Effective mass along ∇x from the ground state's density, in a tetragonal lattice with space group P4₂/mnm

In the infinite continuum, H = −∇² + (∇²√ρ)/√ρ has ground state √ρ, where

ρ = 1 − 0.3 C₁ + 0.6 C₂
C₁ = cos x cos z + cos y cos z
C₂ = sin x sin y cos z

The coordinates are the phases of the reciprocal basis vectors, in which ∇² = ∂x² + ∂y² + 1.5∂z². For small k along ∇x the lowest band is φ|k|². Bound φ = m/m*, which is also a mean-field condensate's superfluid fraction at this density.

Bounds are rounded outwards (lower ones down, upper ones up). Percentages come from the printed numbers.

For periodic u, the state √ρ exp(iκ(x + u)) has energy κ²J, where J = ⟨ρ|∇(x + u)|²⟩ is a mean over the cell. The best u is exact to order κ², so φ = min J. Subdividing the cell proves 0.24 ≤ ρ ≤ 1.76, so φ ≥ 0.24. By Cauchy–Schwarz, any conserved current also gives a lower bound. A uniform one gives φ ≥ 1/⟨1/ρ⟩ ≥ 0.88, and straight streamlines (Leggett) the mean of each line's harmonic mean, φ ≥ 0.92. At fixed x, ρ averages to 1, so no u(x) improves on φ ≤ 1.

Any u has a residual r = ∇·ρ∇(x + u), and correcting it would lower J by exactly ⟨r (−∇·ρ∇)⁻¹ r⟩. Replacing ρ there by its extremes puts the minimum between J − R/0.24 and J − R/1.76, where R = ⟨r (−∇²)⁻¹ r⟩. These 14 waves are needed, with −∇²f = tf:

wave | t | mean square
f₁ = sin x cos z | 2.5 | 1/4
f₂ = cos x sin y cos z | 3.5 | 1/8
f₃ = sin y | 1 | 1/2
f₄ = sin x cos y | 2 | 1/4
f₅ = sin 2x | 4 | 1/2
f₆ = cos 2x sin y | 5 | 1/4
f₇ = cos x sin 2y | 5 | 1/4
f₈ = sin y cos 2z | 7 | 1/4
f₉ = sin 2x cos 2y | 8 | 1/4
f₁₀ = sin x cos y cos 2z | 8 | 1/8
f₁₁ = sin 2x cos 2z | 10 | 1/4
f₁₂ = cos 2x sin y cos 2z | 11 | 1/8
f₁₃ = cos x sin 2y cos 2z | 11 | 1/8
f₁₄ = sin 2x cos 2y cos 2z | 14 | 1/8

∇x·∇C₁ = −f₁ and ∇x·∇C₂ = f₂. So u = 0 has r = 0.3 f₁ + 0.6 f₂ and R = 0.3²×(1/4)/2.5 + 0.6²×(1/8)/3.5 ≈ 0.02186, giving 0.908 ≤ φ ≤ 0.988, which gains nothing from below. Next vary u in f₁ and f₂.

−∇·(C₁∇f₁) = (1/2) f₄ + (1/2) f₅ + 2 f₁₀ + (5/4) f₁₁
−∇·(C₂∇f₁) = −(1/2) f₆ + (3/4) f₈ − (5/4) f₁₂
−∇·(C₁∇f₂) = (1/4) f₃ + (3/4) f₆ + (3/4) f₇ + f₈ + (3/2) f₁₂ + (3/2) f₁₃
−∇·(C₂∇f₂) = (1/4) f₅ − (1/2) f₉ + (5/8) f₁₁ − (7/8) f₁₄

With coefficients c₁ and c₂, J = 1 − 0.15 c₁ − 0.15 c₂ + 0.625 c₁² + 0.4375 c₂². Near its minimum, u = 0.12 f₁ + 0.17 f₂ has J ≈ 0.97814 and
r = 0.005 f₂ + 0.01275 f₃ + 0.018 f₄ − 0.0075 f₅ + 0.07425 f₆ + 0.03825 f₇ − 0.003 f₈ + 0.051 f₉ + 0.072 f₁₀ − 0.01875 f₁₁ + 0.1665 f₁₂ + 0.0765 f₁₃ + 0.08925 f₁₄.
Then R ≈ 0.00110 (its largest parts being 29% from f₁₂, 25% from f₆ and 7.4% from f₉), so 0.9735 ≤ φ ≤ 0.9776. The best u has the symmetry of ∇x·∇ρ, and all such waves up to a cutoff give:

symmetrized waves in u | J ≤ | φ ≥ | φ ≤ | width/(1 − φ) | time
4 with t ≤ 3.5 | 0.9781 | 0.9738 | 0.9775 | 16% | 1 ms
10 with t ≤ 6.5 | 0.9777 | 0.9748 | 0.9773 | 11% | 1 ms
23 with t ≤ 11.5 | 0.97700 | 0.97642 | 0.97692 | 2.2% | 1 ms
51 with t ≤ 21.5 | 0.976843 | 0.976760 | 0.976832 | 0.31% | 2 ms
117 with t ≤ 38.5 | 0.9768168 | 0.9768106 | 0.9768159 | 0.023% | 3 ms
263 with t ≤ 66.5 | 0.97681463 | 0.97681437 | 0.97681459 | 0.00095% | 7 ms

So 1.02373573 ≤ m*/m ≤ 1.02373597. Second order in ρ − 1 gives 1 − 0.02186, which is provably too high, by about 5.7% of 1 − φ. Along ∇z, φ lies in [0.9505, 0.9506], so that direction is heavier.

Changing the modulation gives:

ρ | second order | certified φ
1 − 0.15 C₁ + 0.3 C₂ | 0.9945 | [0.9944, 0.9945]
1 + 0.6 C₂ | 0.9871 | [0.9867, 0.9868]
1 − 0.3 C₁ | 0.9910 | [0.9907, 0.9908]